Six impenetrable particles of unequal masses

Point particles of masses 2, 1, 2, 3, 2 and 2 keep that order in a hard box of length 1. H = −Σ(1/mᵢ)∂ᵢ², and ψ vanishes at every contact, so this is a billiard in a 6-simplex. Bound its ground energy E, in units of π².

Bounds are rounded outwards (lower ones down, upper ones up). Percentages come from the printed bounds.

Equal masses m are free fermions with E = 91/m, and adding mass lowers E, so 91/3 ≤ E ≤ 91.

Let s₀, …, s₆ be the gaps. Their product φ is positive, and its local energy Hφ/φ, whose minimum is a lower bound (Barta), is 1/(s₀s₁) + 2/(s₁s₂) + 1/(s₂s₃) + 2/(3s₃s₄) + 1/(s₄s₅) + 1/(s₅s₆). Apply AM–GM with the weights (7, 8, 6, 5, 6, 8)/40. The resulting monomial is least at s = (7, 15, 14, 11, 11, 14, 8)/80, so π²E ≥ 8×40³/(7⁷·8¹⁶·11²²·12¹²·14³⁵·15²⁰·16⁸)^(1/40), or E ≥ 30.03.

Dropping the kinetic energy of every (k + 1)-th particle turns it into a wall that may stand anywhere. A block between walls costs e/length², and by Hölder the blocks together cost at least (Σ∛e)³. Unequal blocks are triangles and tetrahedra, certified by finite elements. Their e and all cube roots are rounded down.

k | frozen particles | blocks' masses and e | cost
1 | 1, 3, 5 | (1) 1; (3) 1/3; (2) 1/2 | (1 + 0.693 + 0.793)³ ≥ 15.36
1 | 2, 4, 6 | (2) 1/2; (2) 1/2; (2) 1/2 | (0.793 + 0.793 + 0.793)³ ≥ 13.46
2 | 1, 4 | (1, 2) 3.643; (2, 2) 5/2 | (1.538 + 1.357)³ ≥ 24.26
2 | 2, 5 | (2) 1/2; (2, 3) 2.062; (2) 1/2 | (0.793 + 1.272 + 0.793)³ ≥ 23.34
2 | 3, 6 | (2, 1) 3.643; (3, 2) 2.062 | (1.538 + 1.272)³ ≥ 22.18
3 | 1, 5 | (1, 2, 3) 8.116; (2) 1/2 | (2.009 + 0.793)³ ≥ 21.99
3 | 2, 6 | (2) 1/2; (2, 3, 2) 6.265 | (0.793 + 1.843)³ ≥ 18.31
3 | 3 | (2, 1) 3.643; (3, 2, 2) 6.125 | (1.538 + 1.829)³ ≥ 38.17
3 | 4 | (2, 1, 2) 8.892; (2, 2) 5/2 | (2.071 + 1.357)³ ≥ 40.28

Each particle moves in k of its k + 1 rows, so E ≥ 15.36 + 13.46 ≥ 28.82, E ≥ (24.26 + 23.34 + 22.18)/2 ≥ 34.89 and E ≥ (21.99 + 18.31 + 38.17 + 40.28)/3 ≥ 39.58. From above, try Πsᵃ, with a power a for each gap.

gap | adjacent Σ1/m | a | Σ(1/m)/(2a − 1) | mean s
s₀ | 1/2 | 5/4 | 1/3 | 3.5/28 = 0.125
s₁ | 1/2 + 1 = 3/2 | 7/4 | 3/5 | 4.5/28 = 0.161
s₂ | 1 + 1/2 = 3/2 | 7/4 | 3/5 | 4.5/28 = 0.161
s₃ | 1/2 + 1/3 = 5/6 | 3/2 | 5/12 | 4/28 = 0.143
s₄ | 1/3 + 1/2 = 5/6 | 3/2 | 5/12 | 4/28 = 0.143
s₅ | 1/2 + 1/2 = 1 | 3/2 | 1/2 | 4/28 = 0.143
s₆ | 1/2 | 5/4 | 1/3 | 3.5/28 = 0.125

With Σ(2a + 1) = 28 and the fourth column's sum, Dirichlet's integral gives π²E ≤ 27×26×(16/5)/4. A polynomial factor improves on it:

degree | terms | E ≤ | excess over 40.28 | time
0 | 1 | 56.91 | 41% | 5 ms
1 | 7 | 56.46 | 40% | 6 ms
2 | 28 | 52.56 | 30% | 8 ms
3 | 84 | 51.69 | 28% | 20 ms

So 40.28 ≤ E ≤ 51.69, where the lower bound is the cost of freezing particle 4, since each row is a bound by itself. The last trial state has the mean gaps (0.118, 0.170, 0.170, 0.141, 0.139, 0.146, 0.116).